Casimir inequalities for a spin-½ Heisenberg strip with four sites, one square and one pendant spin per cell

Each cell n ∈ ℤ has spins aₙ, bₙ, cₙ and dₙ of length ½ (ħ = 1), and

H = Σₙ [2 (aₙ·bₙ + aₙ·cₙ + cₙ·dₙ + cₙ·cₙ₊₁) + dₙ·aₙ₊₁].

Bound the ground-state energy per cell, e, in exact rationals by adding angular momenta.

Bounds and percentage ranges are rounded outwards (lower ends down, upper ends up). The gap and percentages come from the printed bounds.

Averaged over n, let x = ⟨aₙ·bₙ⟩, y = ⟨aₙ·cₙ⟩, z = ⟨cₙ·dₙ⟩, u = ⟨cₙ·cₙ₊₁⟩ and v = ⟨dₙ·aₙ₊₁⟩, so that e = 2x + 2y + 2z + 2u + v. A block here is two groups of spins, with one coupling inside each and one between them. The pairs in a group of total length A add up to [A(A + 1) − Σs(s + 1)]/2, and groups of lengths A ≥ B have a scalar product in [−B(A + 1), AB]. A block's lowest level is a linear inequality on the means, and a linear program combines these.

Single bonds give x ≥ −3/4, y ≥ −3/4, z ≥ −3/4, u ≥ −3/4 and v ≥ −3/4, so e ≥ −3/2 − 3/2 − 3/2 − 3/2 − 3/4 = −27/4 = −6.75.

Blocks of three spins:
- a₁·(b₁ + c₁) ≥ −½×(1 + 1), so x + y ≥ −1 (the last optimum had −3/2).
- a₂·(d₁ + b₂) ≥ −½×(1 + 1), so x + v ≥ −1 (was −3/2).
- a₂·(d₁ + c₂) ≥ −½×(1 + 1), so y + v ≥ −1 (was −3/2).
- c₁·(d₁ + c₂) ≥ −½×(1 + 1), so z + u ≥ −1 (was −3/2).
Then e = (3/2)(x + y) + (1/2)(x + v) + (1/2)(y + v) + 2(z + u) ≥ −3/2 − 1/2 − 1/2 − 2 = −9/2 = −4.5. An optimal point is x = −1/2, y = −1/2, z = −1/2, u = −1/2, v = −1/2.

Blocks of four spins:
- a₂·(d₁ + b₂ + c₂) ≥ −½×(3/2 + 1), so x + y + v ≥ −5/4 (was −3/2).
Then e = (x + y) + (x + y + v) + 2(z + u) ≥ −1 − 5/4 − 2 = −17/4 = −4.25. An optimal point is x = −3/4, y = −1/4, z = −3/4, u = −1/4, v = −1/4. Such blocks of five or six gain nothing in x, y, z, u and v alone.

All two-group blocks of up to six among nine consecutive spins (ordered a₁, b₁, c₁, d₁, a₂, …), with 32 unknowns, stay at −17/4.

From above, take products of blocks in which two groups at full length are coupled to their least total spin. The projection theorem gives the moments, and a bond between blocks has their product. Periods of 1 and 2 cells were searched.
- Single spins, repeated every two cells: point a₁, d₁, b₂, c₂ up and b₁, c₁, a₂, d₂ down. Then x = −1/4, y = −1/4, z = −1/4, u = −1/4 and v = −1/4, so e ≤ −9/4 = −2.25.
- Pairs, repeated every cell: couple a₁ with b₁ to a singlet, so that ⟨a₁·b₁⟩ = −3/4; likewise c₁ with d₁. Then x = −3/4, y = 0, z = −3/4, u = 0 and v = 0, so e ≤ −3.
- Up to five spins: nothing lower was found.

Numerically, weighted clusters of 13 spins certify e ≥ −3.611 (0.5 s for the best cluster tried), and a matrix-product state of bond dimension 32 certifies e ≤ −3.559 (0.7 s). The gap between the rational bounds −17/4 and −3 is 1.25, about 35% of |e| ≈ 3.559. By the numerical bounds, the rational lower bound's own error is 51 to 56% of that gap.

The matrix-product state has x = −0.6451, y = −0.2517, z = −0.5505, u = −0.2327 and v = −0.1996 (uncertified). Its excess over −17/4 is the sum of each inequality's slack times its multiplier:

inequality | slack | multiplier | product
x + y ≥ −1 | 0.1032 | 1 | 0.1032
x + y + v ≥ −5/4 | 0.1536 | 1 | 0.1536
z + u ≥ −1 | 0.2168 | 2 | 0.4336

These products, from the rounded means, add up to 0.6904.

With coupling J on the v bonds, e = 2x + 2y + 2z + 2u + Jv. Other blocks then matter too:
- d₁·(c₁ + a₂) ≥ −½×(1 + 1), so z + v ≥ −1.
- c₂·(c₁ + d₂ + c₃) ≥ −½×(3/2 + 1), so z + 2u ≥ −5/4.

J | optimal x, y, z, u, v | e ≥
0 to 3 | −3/4, −1/4, −3/4, −1/4, −1/4 | −4 − (1/4)J
3 to 8 | −1/4, −1/4, −1/4, −1/2, −3/4 | −5/2 − (3/4)J